Which orbitals need the T2′ condition

Example 1: CH₂=CH···H···F with H1 2.37 Å from C2 and 0.94 Å from F (doublet), in 6-31G

The reacting complex CH₂=CH···H···F, with H1 2.37 Å from C2 and 0.94 Å from F, in a straight line. Its nuclei are fixed at these points, in Å:
H1 −0.079 1.394 0
C2 −0.555 −0.928 0
C3 0.399 −1.835 0
H4 −1.599 −1.196 0
H5 0.182 −2.891 0
H6 1.443 −1.567 0
F 0.11 2.315 0
We keep 19 electrons in 32 localized ROHF/6-31G orbitals of the doublet, and freeze 6 core electrons. Filled in Hartree–Fock: 1 = σ(H1–F), 2 = sp(C2), 3 = σ(C2–C3), 4 = σ(C2–H4), 5 = σ(C3–H5), 6 = σ(C3–H6), 7 = sp(F), 8 = p(F), 9 = pz(F). Half filled: 10 = πz(C2–C3). Empty: 11 = σ*(H1–F), 12 = πz*(C2–C3), 13 = σ*(C2–C3), 14 = σ*(C2–H4), 15 = σ*(C3–H5), 16 = σ*(C3–H6). Outer (empty, and beyond the valence shells): 17 = s on H1; 18–21 = s, px, py, pz on C2; 22–25 = s, px, py, pz on C3; 26 = s on H4; 27 = s on H5; 28 = s on H6; 29–32 = s, px, py, pz on F.

H is the Hamiltonian in these orbitals, defined by its integrals rounded to doubles, and E₀ is its lowest doublet energy, in this finite basis and not the continuum. Energies are in millihartree, measured from the Hartree–Fock energy, rounded to −177.25878 hartree. Hartree–Fock means the solution that our iterations reach, which need not be the lowest. Bounds are proved, rounding errors included, and other numbers are only computed. The bounds are rounded outwards, and the windows between them come from the printed numbers, as do percentages. A solve can stop short of its optimum, usually by under 0.1 millihartree, so two solves of the same program can differ slightly.

A lower bound L comes from a semidefinite program that writes H − L as a sum of squares, plus terms that vanish at this electron number and spin. The P, Q and G conditions supply the squares O†O in which O is a sum of terms a_p a_q (P), of terms a†_p a†_q (Q), or of terms a†_p a_q and a constant (G). The T2′ condition supplies (C + u)†(C + u) + (C + v)(C + v)†, whose three-body parts cancel. Here C is a sum of cubic terms a†_p a_q a_r, and u and v are sums of single annihilators. We take the state with S_z = S, and use the terms of T2′ that change S_z by ½. The dual program minimizes the energy over one- and two-electron density matrices that give the vanishing terms a zero mean and no allowed square a negative one. No real state need have these relaxed density matrices. A square's mean is a quadratic form in its coefficients, so each condition says that this form's matrix has no negative eigenvalue. To write it, we normal-order the terms with respect to Hartree–Fock, and count distinct products of spin-orbital operators as orthonormal.

An upper bound comes from a trial state, for which we try two or more choices of orbitals and starting point, suggested by a rough solve with T2′, and keep the most promising. Apart from the bound, we compute the state's second-order perturbation correction, from a random sample of its terms if there are too many to sum.

A selected-CI trial state of about 500,000 determinants in localized orbitals gives E₀ ≤ −401.5, and second-order perturbation theory would lower its energy by 5.7. P, Q and G give E₀ ≥ −475.7, so the window between the bounds is 74.2 wide.

The whole T2′ matrix has rows for 32³ = 32768 index triples pqr. It gives E₀ ≥ −409.1, a window of 7.6. To see which orbitals it needs, we now allow only the triples with at least two indices in a set A, and let u and v range over all orbitals. Each round tries adding each group of orbitals to A, and keeps the change that gains most. We stop once we have 94% of the whole matrix's gain or 70% of its triples, or when only one group is left. A group's change in occupation is the sum of |occupation − Hartree–Fock occupation| over its orbitals.
group | orbitals | change in occupation in the trial state | in the relaxed density matrices of P, Q and G
σ(H1–F) | 1, 11 | 0.053 | 0.067
sp(C2) | 2 | 0.913 | 0.883
σ(C2–C3) | 3, 13 | 0.055 | 0.073
σ(C2–H4) | 4, 14 | 0.088 | 0.113
C3–H bonds | 5, 6, 15, 16 | 0.143 | 0.197
filled(F) | 7–9 | 0.043 | 0.069
πz(C2–C3) | 10, 12 | 0.991 | 0.969
outer(H) | 17, 26–28 | 0.009 | 0.015
outer(C2) | 18–21 | 0.016 | 0.026
outer(C3) | 22–25 | 0.015 | 0.025
outer(F) | 29–32 | 0.043 | 0.050

Before trying a change, we find the lowest and the fifth-lowest eigenvalue of the enlarged T2′ matrix at the present relaxed density matrices, in thousandths. A negative eigenvalue is a violation, and any above −0.05 is shown as 0. We also find the excess pair energy: how much lower the relaxed density matrices put the mean of H's double excitations ij → ab, from occupied to empty orbitals, than the trial state does. It counts the excitations whose four indices would contain an allowed triple for the first time. We leave it out where it is negligible for every change, and altogether if the relaxed one-electron density matrix, with either none or all of the triples, is far from the trial state's.

Round 1, with A empty.
change | new triples | lowest eigenvalue | fifth | excess pair energy
σ(H1–F) | 368 | −1.6 | −0.3 | 5.5
sp(C2) | 94 | 0 | 0 | 2.6
σ(C2–C3) | 368 | −2.7 | −2.1 | 13.0
σ(C2–H4) | 368 | −3.9 | −2.0 | 7.8
C3–H bonds | 1408 | −8.0 | −7.6 | 20.7
filled(F) | 810 | −1.4 | −0.3 | 10.4
πz(C2–C3) | 368 | −11.4 | −6.1 | 14.9
outer(H) | 1408 | 0 | 0 | 1.9
outer(C2) | 1408 | 0 | 0 | 3.3
outer(C3) | 1408 | 0 | 0 | 4.2
outer(F) | 1408 | −1.9 | −1.1 | 11.1
Gains (here and below, from the unrounded bounds), largest first: C3–H bonds 4.2, outer(F) 1.8, filled(F) 1.3, πz(C2–C3) 0.74, σ(C2–H4) 0.43, σ(C2–C3) 0.25, σ(H1–F) 0.10, sp(C2) 0.00, outer(H) 0.00, outer(C2) 0.00, outer(C3) 0.00.
We add C3–H bonds, which allows 4³ + 3·4²·28 = 1408 triples and gives E₀ ≥ −471.6, a window of 70.1.

Round 2, with A = {5, 6, 15, 16}.
change | new triples | lowest eigenvalue | fifth | excess pair energy
σ(H1–F) | 1616 | −2.2 | −1.8 | 5.7
sp(C2) | 742 | −5.2 | −4.6 | 4.2
σ(C2–C3) | 1616 | −7.3 | −5.8 | 12.9
σ(C2–H4) | 1616 | −7.4 | −6.7 | 9.6
filled(F) | 2610 | −2.0 | −1.6 | 10.5
πz(C2–C3) | 1616 | −16.3 | −10.6 | 13.2
outer(H) | 3712 | −2.2 | −1.3 | 1.7
outer(C2) | 3712 | −2.3 | −1.8 | 4.1
outer(C3) | 3712 | −3.1 | −2.3 | 4.0
outer(F) | 3712 | −2.1 | −1.1 | 11.1
Gains, largest first: πz(C2–C3) 10.1, σ(C2–C3) 6.6, outer(C3) 4.2, σ(C2–H4) 4.1, sp(C2) 2.7, outer(F) 2.0, outer(H) 1.7, outer(C2) 1.7, filled(F) 1.5, σ(H1–F) 0.41.
We add πz(C2–C3), which allows 6³ + 3·6²·26 = 3024 triples and gives E₀ ≥ −461.5, a window of 60.0.

Round 3, with A = {5, 6, 10, 12, 15, 16}.
change | new triples | lowest eigenvalue | fifth | excess pair energy
σ(H1–F) | 2096 | −5.2 | −3.4 | 5.8
sp(C2) | 994 | −6.9 | −5.8 | 3.8
σ(C2–C3) | 2096 | −11.2 | −7.3 | 11.0
σ(C2–H4) | 2096 | −12.9 | −9.0 | 8.0
filled(F) | 3294 | −4.6 | −3.6 | 10.5
outer(H) | 4576 | −2.2 | −1.6 | 1.5
outer(C2) | 4576 | −5.5 | −3.4 | 5.0
outer(C3) | 4576 | −4.0 | −3.1 | 3.6
outer(F) | 4576 | −3.6 | −2.5 | 11.1
Gains, largest first: σ(C2–C3) 12.9, σ(C2–H4) 8.8, outer(C3) 6.0, outer(C2) 5.2, sp(C2) 4.1, outer(H) 2.5, outer(F) 2.2, filled(F) 1.8, σ(H1–F) 0.84.
We add σ(C2–C3), which allows 8³ + 3·8²·24 = 5120 triples and gives E₀ ≥ −448.6, a window of 47.1.

Round 4, with A = {3, 5, 6, 10, 12, 13, 15, 16}.
change | new triples | lowest eigenvalue | fifth | excess pair energy
σ(H1–F) | 2480 | −6.1 | −3.7 | 5.9
sp(C2) | 1198 | −7.8 | −5.6 | 4.1
σ(C2–H4) | 2480 | −13.2 | −8.9 | 7.4
filled(F) | 3834 | −5.4 | −4.5 | 10.5
outer(H) | 5248 | −2.3 | −1.6 | 1.5
outer(C2) | 5248 | −5.1 | −3.1 | 3.9
outer(C3) | 5248 | −3.1 | −2.2 | 1.5
outer(F) | 5248 | −4.5 | −3.6 | 11.1
Gains, largest first: σ(C2–H4) 11.9, sp(C2) 6.8, outer(C2) 6.5, outer(C3) 5.3, outer(H) 3.1, outer(F) 2.4, filled(F) 2.0, σ(H1–F) 1.4.
We add σ(C2–H4), which allows 10³ + 3·10²·22 = 7600 triples and gives E₀ ≥ −436.7, a window of 35.2.

Round 5, with A = {3–6, 10, 12–16}.
change | new triples | lowest eigenvalue | fifth | excess pair energy
σ(H1–F) | 2768 | −6.3 | −4.1 | 5.7
sp(C2) | 1354 | −5.5 | −3.8 | 3.1
filled(F) | 4230 | −6.3 | −4.9 | 10.5
outer(H) | 5728 | −2.0 | −1.5 | 0.9
outer(C2) | 5728 | −3.3 | −2.4 | 2.1
outer(C3) | 5728 | −2.4 | −1.7 | 0.8
outer(F) | 5728 | −5.4 | −4.5 | 11.1
Gains, largest first: sp(C2) 6.6, outer(C2) 6.0, outer(C3) 4.7, outer(H) 3.2, outer(F) 2.5, filled(F) 2.1, σ(H1–F) 1.7.
We add sp(C2), which allows 11³ + 3·11²·21 = 8954 triples and gives E₀ ≥ −430.1, a window of 28.6.

Round 6, with A = {2–6, 10, 12–16}.
change | new triples | lowest eigenvalue | fifth | excess pair energy
σ(H1–F) | 2876 | −7.6 | −5.0 | 5.5
filled(F) | 4374 | −7.7 | −5.4 | 10.9
outer(H) | 5896 | −1.8 | −1.3 | 0.7
outer(C2) | 5896 | −2.3 | −1.6 | 0.2
outer(C3) | 5896 | −1.6 | −1.5 | 0.1
outer(F) | 5896 | −6.6 | −4.8 | 11.3
Gains, largest first: outer(C2) 3.5, outer(C3) 3.4, outer(F) 2.8, outer(H) 2.7, filled(F) 2.5, σ(H1–F) 1.7.
We add outer(C2), which allows 15³ + 3·15²·17 = 14850 triples and gives E₀ ≥ −426.6, a window of 25.1.

Round 7, with A = {2–6, 10, 12–16, 18–21}.
change | new triples | lowest eigenvalue | fifth | excess pair energy
σ(H1–F) | 3068 | −7.5 | −4.4 | 5.3
filled(F) | 4590 | −5.9 | −3.7 | 10.5
outer(H) | 6088 | −1.7 | −1.2 | 0.7
outer(C3) | 6088 | −1.2 | −0.9 | 0.1
outer(F) | 6088 | −4.8 | −3.9 | 11.1
Gains, largest first: outer(F) 2.9, filled(F) 2.5, outer(H) 2.4, outer(C3) 2.3, σ(H1–F) 1.7.
We add outer(F), which allows 19³ + 3·19²·13 = 20938 triples and gives E₀ ≥ −423.7, a window of 22.2.

Round 8, with A = {2–6, 10, 12–16, 18–21, 29–32}.
change | new triples | lowest eigenvalue | fifth | excess pair energy
σ(H1–F) | 2876 | −6.0 | −4.5 | 5.3
filled(F) | 4230 | −3.1 | −1.9 | 3.3
outer(H) | 5512 | −1.2 | −1.0 | 1.1
outer(C3) | 5512 | −1.1 | −0.8 | 0.1
Gains, largest first: σ(H1–F) 7.7, filled(F) 6.1, outer(H) 2.8, outer(C3) 2.2.
We add σ(H1–F), which allows 21³ + 3·21²·11 = 23814 triples and gives E₀ ≥ −416.0, a window of 14.5.

So 73% of the triples gain 59.7 of the possible 66.6, or 90%.

Example 2: NiO₂⁻ with its Ni–O3 bond stretched to 2.80 Å (quartet), in 6-31G

The definitions and methods carry over from above, with every symbol now referring to this example.

NiO₂⁻, linear at the metal, with its Ni–O3 bond stretched from 1.62 to 2.80 Å. Its nuclei are fixed at these points, in Å:
Ni 0 0 0.215
O2 0 0 1.835
O3 0 0 −2.585
We keep 23 electrons in 34 localized ROHF/6-31G orbitals of the quartet, and freeze 22 core electrons. Filled in Hartree–Fock: 1 = dxz(Ni), 2 = d(Ni), 3 = dxy(Ni), 4 = sd(Ni), 5 = σ(Ni–O2), 6 = sp(O2), 7 = py(O2), 8 = s(O3), 9 = py(O3), 10 = pz(O3). Half filled: 11 = dyz(Ni), 12 = px(O2), 13 = px(O3). Empty: 14 = s(Ni). Outer (empty, and beyond the valence shells): 15–26 = s, px, py, pz, px′, py′, pz′, dxy, dyz, dz², dxz, dx²−y² on Ni; 27–30 = s, px, py, pz on O2; 31–34 = s, px, py, pz on O3.

H is the Hamiltonian in these orbitals, defined by its integrals rounded to doubles, and E₀ is its lowest quartet energy, in this finite basis and not the continuum. Energies are in millihartree, measured from the Hartree–Fock energy, rounded to −1656.11056 hartree.

A selected-CI trial state of about 500,000 determinants in localized orbitals gives E₀ ≤ −458.7, and second-order perturbation theory would lower its energy by 24.3. P, Q and G give E₀ ≥ −648.1, so the window between the bounds is 189.4 wide.

The whole T2′ matrix has rows for 34³ = 39304 index triples pqr. It gives E₀ ≥ −510.0, a window of 51.3. To see which orbitals it needs, we now allow only the triples with all three indices in a set A, and let u and v range over all orbitals. Each round tries adding each group of orbitals to A, and also loosening the rule so that a triple needs one index fewer in A, and keeps the change that gains most per new triple.
group | orbitals | change in occupation in the trial state | in the relaxed density matrices of P, Q and G
filled(Ni) | 1–4 | 0.650 | 1.238
σ(Ni–O2) | 5 | 0.052 | 0.114
filled(O2) | 6, 7 | 0.209 | 0.332
filled(O3) | 8–10 | 0.082 | 0.840
dyz(Ni) | 11 | 0.142 | 0.476
px(O2) | 12 | 0.472 | 0.540
px(O3) | 13 | 0.007 | 0.452
s(Ni) | 14 | 0.142 | 0.474
outer(Ni) | 15–26 | 0.142 | 0.421
outer(O) | 27–34 | 0.102 | 0.162

We start with filled(Ni) and px(O2), where the trial state changes the occupations most. That allows 5³ = 125 triples and gives E₀ ≥ −648.1, a window of 189.4.

Round 1, with A = {1–4, 12}.
change | new triples | lowest eigenvalue | fifth
σ(Ni–O2) | 91 | 0 | 0
filled(O2) | 218 | 0 | 0
filled(O3) | 387 | −1.7 | −0.6
dyz(Ni) | 91 | −13.4 | 0
px(O3) | 91 | 0 | 0
s(Ni) | 91 | −0.7 | 0
outer(Ni) | 4788 | −8.3 | −4.3
outer(O) | 2072 | 0 | 0
looser rule | 2175 | −28.7 | −12.8
Gains (here and below, from the unrounded bounds), largest first: looser rule 4.6, outer(Ni) 4.1, σ(Ni–O2) 0.01, filled(O2) 0.01, dyz(Ni) 0.01, px(O3) 0.01, s(Ni) 0.01, outer(O) 0.01, filled(O3) 0.00.
We loosen the rule to at least two indices in A, which allows 5³ + 3·5²·29 = 2300 triples and gives E₀ ≥ −643.5, a window of 184.8.

Round 2, with A = {1–4, 12}.
change | new triples | lowest eigenvalue | fifth
σ(Ni–O2) | 940 | −13.0 | −7.8
filled(O2) | 2012 | −27.4 | −17.4
filled(O3) | 3204 | −50.1 | −27.3
dyz(Ni) | 940 | −31.5 | −13.8
px(O3) | 940 | −31.1 | −12.7
s(Ni) | 940 | −24.1 | −17.8
outer(Ni) | 17352 | −35.9 | −29.8
outer(O) | 10544 | −12.6 | −9.6
looser rule | 12615 | −67.4 | −57.5
Gains, largest first: looser rule 42.7, outer(Ni) 31.8, dyz(Ni) 13.1, outer(O) 10.5, filled(O2) 8.8, s(Ni) 5.8, filled(O3) 5.4, σ(Ni–O2) 4.8, px(O3) 0.68.
We add dyz(Ni), which allows 6³ + 3·6²·28 = 3240 triples and gives E₀ ≥ −630.5, a window of 171.8.

Round 3, with A = {1–4, 11, 12}.
change | new triples | lowest eigenvalue | fifth
σ(Ni–O2) | 1072 | −17.0 | −8.7
filled(O2) | 2264 | −26.0 | −20.2
filled(O3) | 3564 | −55.2 | −27.1
px(O3) | 1072 | −25.3 | −12.6
s(Ni) | 1072 | −21.1 | −18.8
outer(Ni) | 18144 | −36.4 | −30.9
outer(O) | 11264 | −14.5 | −10.6
looser rule | 14112 | −66.8 | −49.1
Gains, largest first: looser rule 43.5, outer(Ni) 35.2, outer(O) 15.0, filled(O2) 13.3, s(Ni) 11.5, σ(Ni–O2) 8.8, filled(O3) 7.7, px(O3) 1.0.
We add s(Ni), which allows 7³ + 3·7²·27 = 4312 triples and gives E₀ ≥ −619.0, a window of 160.3.

Round 4, with A = {1–4, 11, 12, 14}.
change | new triples | lowest eigenvalue | fifth
σ(Ni–O2) | 1192 | −18.0 | −11.4
filled(O2) | 2492 | −29.5 | −19.0
filled(O3) | 3888 | −56.5 | −30.0
px(O3) | 1192 | −31.0 | −17.9
outer(Ni) | 18792 | −43.3 | −30.5
outer(O) | 11888 | −13.6 | −12.7
looser rule | 15309 | −77.1 | −50.0
Gains, largest first: looser rule 46.7, outer(Ni) 37.1, outer(O) 19.9, filled(O2) 16.8, filled(O3) 11.1, σ(Ni–O2) 10.9, px(O3) 1.6.
We add σ(Ni–O2), which allows 8³ + 3·8²·26 = 5504 triples and gives E₀ ≥ −608.1, a window of 149.4.

Round 5, with A = {1–5, 11, 12, 14}.
change | new triples | lowest eigenvalue | fifth
filled(O2) | 2696 | −27.7 | −16.8
filled(O3) | 4176 | −55.4 | −28.5
px(O3) | 1300 | −29.6 | −18.5
outer(Ni) | 19296 | −37.7 | −28.5
outer(O) | 12416 | −12.9 | −12.0
looser rule | 16224 | −67.8 | −45.3
Gains, largest first: looser rule 48.3, outer(Ni) 35.7, filled(O2) 29.4, outer(O) 23.1, filled(O3) 12.4, px(O3) 1.9.
We add filled(O2), which allows 10³ + 3·10²·24 = 8200 triples and gives E₀ ≥ −578.8, a window of 120.1.

Round 6, with A = {1–7, 11, 12, 14}.
change | new triples | lowest eigenvalue | fifth
filled(O3) | 4644 | −54.3 | −27.4
px(O3) | 1480 | −26.5 | −14.7
outer(Ni) | 19872 | −28.1 | −19.1
outer(O) | 13184 | −14.4 | −9.7
looser rule | 17280 | −57.0 | −35.6
Gains, largest first: looser rule 37.3, outer(Ni) 28.9, outer(O) 20.6, filled(O3) 13.8, px(O3) 2.1.
We add filled(O3), which allows 13³ + 3·13²·21 = 12844 triples and gives E₀ ≥ −564.9, a window of 106.2.

Round 7, with A = {1–12, 14}.
change | new triples | lowest eigenvalue | fifth
px(O3) | 1660 | −25.1 | −15.4
outer(Ni) | 19656 | −18.7 | −13.8
outer(O) | 13616 | −12.2 | −8.6
looser rule | 17199 | −27.3 | −19.0
Gains, largest first: looser rule 44.8, outer(O) 29.5, outer(Ni) 27.1, px(O3) 15.7.
We add px(O3), which allows 14³ + 3·14²·20 = 14504 triples and gives E₀ ≥ −549.2, a window of 90.5.

Round 8, with A = {1–14}.
change | new triples | lowest eigenvalue | fifth
outer(Ni) | 19296 | −15.7 | −10.1
outer(O) | 13568 | −7.9 | −7.5
looser rule | 16800 | −14.8 | −10.3
Gains, largest first: looser rule 35.9, outer(Ni) 26.3, outer(O) 24.7.
We loosen the rule to at least one index in A, which allows 34³ − 20³ = 31304 triples and gives E₀ ≥ −513.3, a window of 54.6.

So 80% of the triples gain 134.8 of the possible 138.1, or 98%.